Delsarte–Yudin bounds for 71 particles on the sphere S² with the Gaussian core exp(−10r²)

N = 71 classical particles lie on the unit sphere in ℝ³, and r is the chord between two. The energy E sums exp(−10r²) over all 2485 pairs, and E₀ is its minimum.

Bounds are rounded outwards (lower ones down, upper ones up). Gaps come from the printed bounds, and shares of the gap are rounded so that they add up.

With t = x·y = 1 − r²/2, a pair has f(t) = exp(20t − 20). The zonal polynomials of S² are P₁ = t, P₂ = (3t² − 1)/2, P₃ = (5t³ − 3t)/2, P₄ = (35t⁴ − 30t² + 3)/8, P₅ = (63t⁵ − 70t³ + 15t)/8, P₆ = (231t⁶ − 315t⁴ + 105t² − 5)/16, P₇ = (429t⁷ − 693t⁵ + 315t³ − 35t)/16, … By the addition theorem, each structure factor S_k = 1 + (2/71) Σ_pairs P_k(t) is a sum of squares. For h = Σ c_k P_k,
E = 2520.5 c₀ − 35.5 h(1) + Σ_pairs (f − h) + 35.5 Σ_(k≥1) c_k S_k,
so E₀ ≥ 2520.5 c₀ − 35.5 h(1) if h ≤ f and c₁, c₂, … ≥ 0.

Where should h touch f? The uniform moments are ⟨t^j⟩ = 0, 1/3, 0, 1/5, 0, 1/7, 0, 1/9, 0, … If S₁ to S_m vanished, a particle's 70 partners would have Σ t^j = 71⟨t^j⟩ − 1 = −1, 68/3, −1, 66/5, −1, 64/7, −1, 62/9, −1, … up to j = m. Rule m, the Gauss or Radau quadrature for these sums, puts w partners at each root t of a polynomial. As f's derivatives are nonnegative, its Hermite interpolant there is an h ≤ f. Each has c_k ≥ 0, and proves E₀ ≥ 35.5 Σ w f. The last column is the rule's own 1 + Σ w P_(m+1)(t), which no real configuration can make negative. The table skips some m, and its entries are calculated from the unrounded t and w.
m | polynomial | t (w) | f(t) | lower bound | S_(m+1)
1 | 70t + 1 | −0.014 (70) | 1.549×10⁻⁹ | 3×10⁻⁶ | −34
2 | (t + 1)(207t − 65) | −1 (17.49), 0.314 (52.51) | 4.2×10⁻¹⁸, 1.100×10⁻⁶ | 0.002 | −37
3 | 201t² + 6t − 65 | −0.584 (34.96), 0.554 (35.04) | 1.751×10⁻¹⁴, 0.0001335 | 0.1 | −26
4 | (t + 1)(325t² − 118t − 65) | −1 (7.76), −0.301 (35.82), 0.664 (26.42) | 4.2×10⁻¹⁸, 4.996×10⁻¹², 0.001211 | 1.1 | −27
7 | 1925t⁴ + 140t³ − 1590t² − 60t + 153 | −0.864 (12.11), −0.353 (22.71), 0.315 (22.74), 0.829 (12.44) | 6.5×10⁻¹⁷, 1.780×10⁻¹², 1.113×10⁻⁶, 0.03288 | 14.5 | −17
10 | (t + 1)(9471t⁵ − 3045t⁴ − 8610t³ + 2030t² + 1435t − 145) | −1 (1.92), −0.808 (11.03), −0.408 (16.76), 0.094 (18.02), 0.563 (14.55), 0.881 (7.71) | 4.2×10⁻¹⁸, 2.0×10⁻¹⁶, 5.930×10⁻¹³, 1.342×10⁻⁸, 0.0001595, 0.09271 | 25.45 | −14
13 | degree 7 | −0.952 (4.3), −0.758 (9.31), −0.443 (12.76), −0.059 (14.11), 0.331 (13.18), 0.665 (10.28), 0.898 (6.05) | 1.1×10⁻¹⁷, 5.4×10⁻¹⁶, 2.951×10⁻¹³, 6.361×10⁻¹⁰, 1.538×10⁻⁶, 0.001237, 0.1288 | 28.118 | −5.1
14 | degree 8 | −1 (0.97), −0.901 (5.79), …, 0.357 (12.37), 0.673 (9.84), 0.898 (5.95) | 4.2×10⁻¹⁸, 3.1×10⁻¹⁷, …, 2.590×10⁻⁶, 0.001454, 0.1311 | 28.202 | 1.1
At m = 15, the rule has a root outside (−1, 1). Rule 14 has S₁₆ = 17, S₁₇ = −1.3, S₁₈ = −4.9, S₁₉ = 0.31, S₂₀ = −0.068.

For an explicit h of degree 7, round the nodes to −0.9, −0.9, −0.4, −0.4, 0.3, 0.3, 0.8, 0.8 (doubled where h is tangent). Calculated unrounded and shown to 4 decimals (or to one digit where that would give 0), f's divided differences are
order 0: 3×10⁻¹⁷, 3×10⁻¹⁷, 7×10⁻¹³, 7×10⁻¹³, 8×10⁻⁷, 8×10⁻⁷, 0.0183, 0.0183
order 1: 6×10⁻¹⁶, 1×10⁻¹², 1×10⁻¹¹, 1×10⁻⁶, 2×10⁻⁵, 0.0366, 0.3663
order 2: 3×10⁻¹², 2×10⁻¹¹, 2×10⁻⁶, 2×10⁻⁵, 0.0732, 0.6594
order 3: 4×10⁻¹¹, 1×10⁻⁶, 3×10⁻⁵, 0.061, 1.1723
order 4: 1×10⁻⁶, 2×10⁻⁵, 0.0508, 0.9261
order 5: 2×10⁻⁵, 0.0299, 0.7294
order 6: 0.0176, 0.4115
order 7: 0.2317
h = 3×10⁻¹⁷ + (6×10⁻¹⁶)(t + 0.9) + (3×10⁻¹²)(t + 0.9)² + (4×10⁻¹¹)(t + 0.9)²(t + 0.4) + (1×10⁻⁶)(t + 0.9)²(t + 0.4)² + (2×10⁻⁵)(t + 0.9)²(t + 0.4)²(t − 0.3) + 0.0176(t + 0.9)²(t + 0.4)²(t − 0.3)² + 0.2317(t + 0.9)²(t + 0.4)²(t − 0.3)²(t − 0.8)
= −0.002 + 0.0016t + 0.0376t² − 0.0035t³ − 0.2216t⁴ − 0.1178t⁵ + 0.2956t⁶ + 0.2317t⁷
= 0.0085 + 0.0263 P₁ + 0.0392 P₂ + 0.0446 P₃ + 0.0415 P₄ + 0.0326 P₅ + 0.0205 P₆ + 0.0086 P₇.
Here f − h = (t + 0.9)²(t + 0.4)²(t − 0.3)²(t − 0.8)² f⁽⁸⁾(ξ)/40320 ≥ 0, h(1) = 0.222 and E₀ ≥ 13.

Rule 14 violates S₁₇ ≥ 0. Linear programs go further, with h ≤ f proved in interval arithmetic.
degree | k > 14 held at S_k ≈ 0 | nearest shells t (w) with w ≥ 0.01, uncertified | lower bound | next S_k ≤ −0.002 (k ≤ 38) | seconds
17 | 17 | 0.357 (12.35), 0.673 (9.83), 0.898 (5.95) | 28.203 | S₁₈ = −6.2 | 0.1
18 | 17, 18 | 0.364 (12.04), 0.675 (9.75), 0.899 (5.94) | 28.211 | S₁₉ = −5.3 | 0.1
19 | 17, 18, 19 | 0.373 (11.45), 0.676 (9.64), 0.899 (5.92) | 28.219 | S₂₀ = −7.5 | 0.1
20 | 17, 18, 19, 20 | 0.399 (9.34), 0.679 (9.42), 0.899 (5.9) | 28.230 | S₂₁ = −7.3 | 0.1
38 | 17, 18, 19, 20, 21, 22, 23, 24, 25, 26, 29, 30, 33, 34, 35, 36, 37, 38 | 0.62 (5.35), 0.711 (5.24), 0.9 (5.78) | 28.266 | – | 0.2

The best of 1000 numerical descents has, numerically, the point group C2, 36 kinds of site and the Delaunay coordinations 5 (×14), 6 (×55), 7 (×2), with t from −1 to 0.916. Its verified energy gives 28.266 ≤ E₀ ≤ 28.402. Relative to the upper bound, the gap is 100% at degree 1, 100% at 2, 100% at 3, 96% at 4, 49% at 7, 10% at 10, 1.0% at 13, 0.70% at 14, 0.70% at 17, 0.67% at 18, 0.64% at 19, 0.61% at 20 and 0.48% at 38.

Of the remaining gap of 0.136, Σ (f − h) supplies 27.9% (all shares are uncertified, and from unrounded values). Here the trial's pairs are assigned to the relaxed optimum's nearest shell in t, for the first 7 of 17:
r | partners, relaxed | partners, trial | share of gap
0.448 | 5.78 | 5.94 | 26.1%
0.760 | 5.24 | 5.13 | 1.3%
0.872 | 5.35 | 5.58 | 0.3%
1.122 | 8.98 | 8.9 | 0.2%
1.250 | 4.62 | 4.82 | under 0.1%
1.400 | 3.14 | 2.85 | under 0.1%
1.449 | 7.57 | 7.44 | under 0.1%
The S_k supply 72.1%, with 34.0% from those that the next table leaves out. Forbidding P_k at degree 38 adds the last column to the relative gap. A 0 means zero within the solvers' tolerance.
k | c_k | relaxed S_k | trial S_k | share of gap | loss
1 | 0.0670 | 0 | 5.7×10⁻⁷ | under 0.1% | 100%
2 | 0.100 | 0 | 6.6×10⁻⁵ | 0.2% | 100%
11 | 0.0132 | 0 | 0.025 | 8.7% | 7.9%
12 | 0.00639 | 0 | 0.029 | 4.8% | 3.6%
13 | 0.00250 | 0 | 0.066 | 4.3% | 1.4%
14 | 0.000631 | 0 | 0.59 | 9.8% | 0.12%
15 | 0 | 5.9 | 6.9 | 0% | 0
16 | 0 | 7.4 | 4.1 | 0% | 0
17 | 0.000228 | 0 | 0.42 | 2.5% | 0.078%
18 | 0.000453 | 0 | 0.65 | 7.8% | 0.12%

No slack term can exceed the gap, so a ground state has S₁ ≤ 0.136/(35.5c₁) ≤ 0.058, or |Σx| ≤ 2.1.